Closed-form bounds for hexacene in the Hubbard model

The molecule is C₂₆H₁₆, with the SMILES c1ccc2cc3cc4cc5cc6ccccc6cc5cc4cc3cc2c1. Its 26 carbons, numbered in that order, have one π orbital each, and the 31 bonds are 1–2–…–26, 1–26, 4–25, 6–23, 8–21, 10–19 and 12–17. The Hamiltonian is H = −t Σ hᵢⱼ + U Σ nᵢ↑nᵢ↓, where hᵢⱼ = Σσ (c†ᵢσ cⱼσ + h.c.) hops along a bond. Here t = 1 and U = 2.4, so energies are in units of t.

We bracket E₀, the lowest energy of this finite lattice model with 26 π electrons, from the bond graph and its spectrum. Working figures are rounded, while bounds come from interval arithmetic.

Bounds are rounded outwards (lower ones down, upper ones up), and working figures to the nearest. Gaps and percentages come from the printed bounds, and a percentage after “at least” is rounded down.

The graph is bipartite, with the 13 atoms 1, 3, 5, 7, 9, 11, 13, 15, 17, 19, 21, 23 and 25 on one sublattice and 13 on the other, so by Lieb's theorem the ground state has spin 0. Its adjacency matrix A has no zero eigenvalues, and the eigenvalues are ±x, where y = x² solves y¹³ − 31y¹² + 419y¹¹ − … − 49 = 0. So x = 2.5129, 2.3700, 2.1417, 1.8435, 1.5129, 1.5015, 1.3700, 1.1694, 1.1417, 1, 0.8435, 0.5015 and 0.1694. Dropping the repulsion gives E₀ ≥ −2Σx ≥ −36.156.

Langer and Mattis's bound splits H − 15.6 by spin, into two copies of Tσ + 0.6Σsᵢ(nᵢσ − ½), where Tσ is one spin's hopping and sᵢ = 2nᵢ,−σ − 1 = ±1 is conserved. With s the diagonal matrix of those signs, each is at least −½tr√(A² + 0.36 − 0.6(As + sA)). Changing sign on one sublattice reverses only the last term, so by concavity it can be dropped:
E₀ ≥ 15.6 − tr√(A² + 0.36) ≈ 15.6 − 2(2.5835 + 2.4448 + 2.2242 + 1.9387 + 1.6275 + 1.6169 + 1.4956 + 1.3143 + 1.2898 + 1.1662 + 1.0351 + 0.7820 + 0.6235) = −24.6842, and the certified bound is E₀ ≥ −24.685.

Counting closed walks avoids the eigenvalues. From tr A² = 62, Jensen's inequality gives E₀ ≥ 15.6 − 26√(31/13 + 0.36) ≥ −27.474. The graph has 31 bonds, 46 two-bond paths, 66 three-bond paths, 10 three-armed stars and six 6-cycles, so tr A⁴ = 2×31 + 4×46 = 246 and tr A⁶ = 2×31 + 12×46 + 6×66 + 12×10 + 12×6 = 1202. The Gauss rule with these moments of y = x² has nodes at the roots of 319y² − 2000y + 1751, 1.0520 and 5.2176, with weights 17.6824 and 8.3176. It can only overestimate √(y + 0.36), whose fourth derivative is negative, so E₀ ≥ −25.056, which recovers 87% of the 2.789 that Jensen lost.

For upper bounds, let the two spins fill the negative levels of −A with opposite staggered potentials ±Δ. At Δ = 0.5, with ω = √(x² + Δ²), each eigenvalue ±x contributes −x²/ω to the hopping energy and Δ/ω to the total staggered moment.

x | eigenvalues | ω | x²/ω | Δ/ω
2.5129 | 2 | 2.5622 | 2.4645 | 0.1951
2.3700 | 2 | 2.4222 | 2.3189 | 0.2064
2.1417 | 2 | 2.1993 | 2.0856 | 0.2273
1.8435 | 2 | 1.9101 | 1.7792 | 0.2618
1.5129 | 2 | 1.5934 | 1.4365 | 0.3138
1.5015 | 2 | 1.5826 | 1.4246 | 0.3159
1.3700 | 2 | 1.4584 | 1.2870 | 0.3428
1.1694 | 2 | 1.2718 | 1.0752 | 0.3931
1.1417 | 2 | 1.2464 | 1.0458 | 0.4012
1.0000 | 2 | 1.1180 | 0.8945 | 0.4472
0.8435 | 2 | 0.9806 | 0.7256 | 0.5099
0.5015 | 2 | 0.7082 | 0.3551 | 0.7060
0.1694 | 2 | 0.5279 | 0.0544 | 0.9471

The hopping energy is −33.8938, and the moment per atom is m = 0.40520. Each atom's double occupancy is (1 − mᵢ²)/4, and uneven moments only lower the total, so this spin-density wave's repulsion is at most 15.6(1 − m²) ≈ 13.0387, and E₀ ≤ −20.855. A self-consistent unrestricted determinant reaches −20.948, with |n↑ − n↓| = 0.50 (7, 9, 20, 22), 0.48 (5, 11, 18, 24), 0.39 (3, 13, 16, 26), 0.35 (1, 2, 14, 15), 0.30 (8, 21), 0.29 (6, 10, 19, 23) and 0.27 (4, 12, 17, 25) on the atoms in brackets.

The free determinant Φ can also be mixed with Σ(nᵢ↑ − ½)(nᵢ↓ − ½)Φ. Φ's bond orders pᵢⱼ = (sign A)ᵢⱼ are 0.578 (1–2), 0.742 (1–26), 0.528 (3–4), 0.623 (4–5), 0.471 (4–25), 0.577 (5–6), 0.599 (6–7), 0.448 (6–23), 0.590 (7–8) and 0.443 (8–21) up to symmetry. Before rounding, they have Σp⁴ = 4.213 over all pairs and Σp³ = 6.507 over bonds. By Wick's theorem the new state has norm² v = (26 + 2×4.213)/16 = 2.152, and lies (36.156 + 2×6.507)/(4v) = 5.712 above Φ. This two-state mixture has about −20.556 + 2.856 − √(2.856² + 5.76v), and gives E₀ ≤ −22.233.

With the two-state mixture, −24.685 ≤ E₀ ≤ −22.233, a gap of 11% of that state's binding energy from separate atoms. A matrix-product state of bond dimension 200 reaches −23.041, so at least 32% of that gap is on the upper side. The ground state is also a trial state at any other U′, with energy E₀ + (U′ − 2.4)D, where D = Σ⟨nᵢ↑nᵢ↓⟩. Langer and Mattis's bound is −33.141 at U′ = 0.5 and −17.672 at U′ = 5, so (−17.672 + 23.041)/2.6 ≤ D ≤ (−23.041 + 33.141)/1.9. The mean double occupancy D/26 therefore lies between 0.079 and 0.205.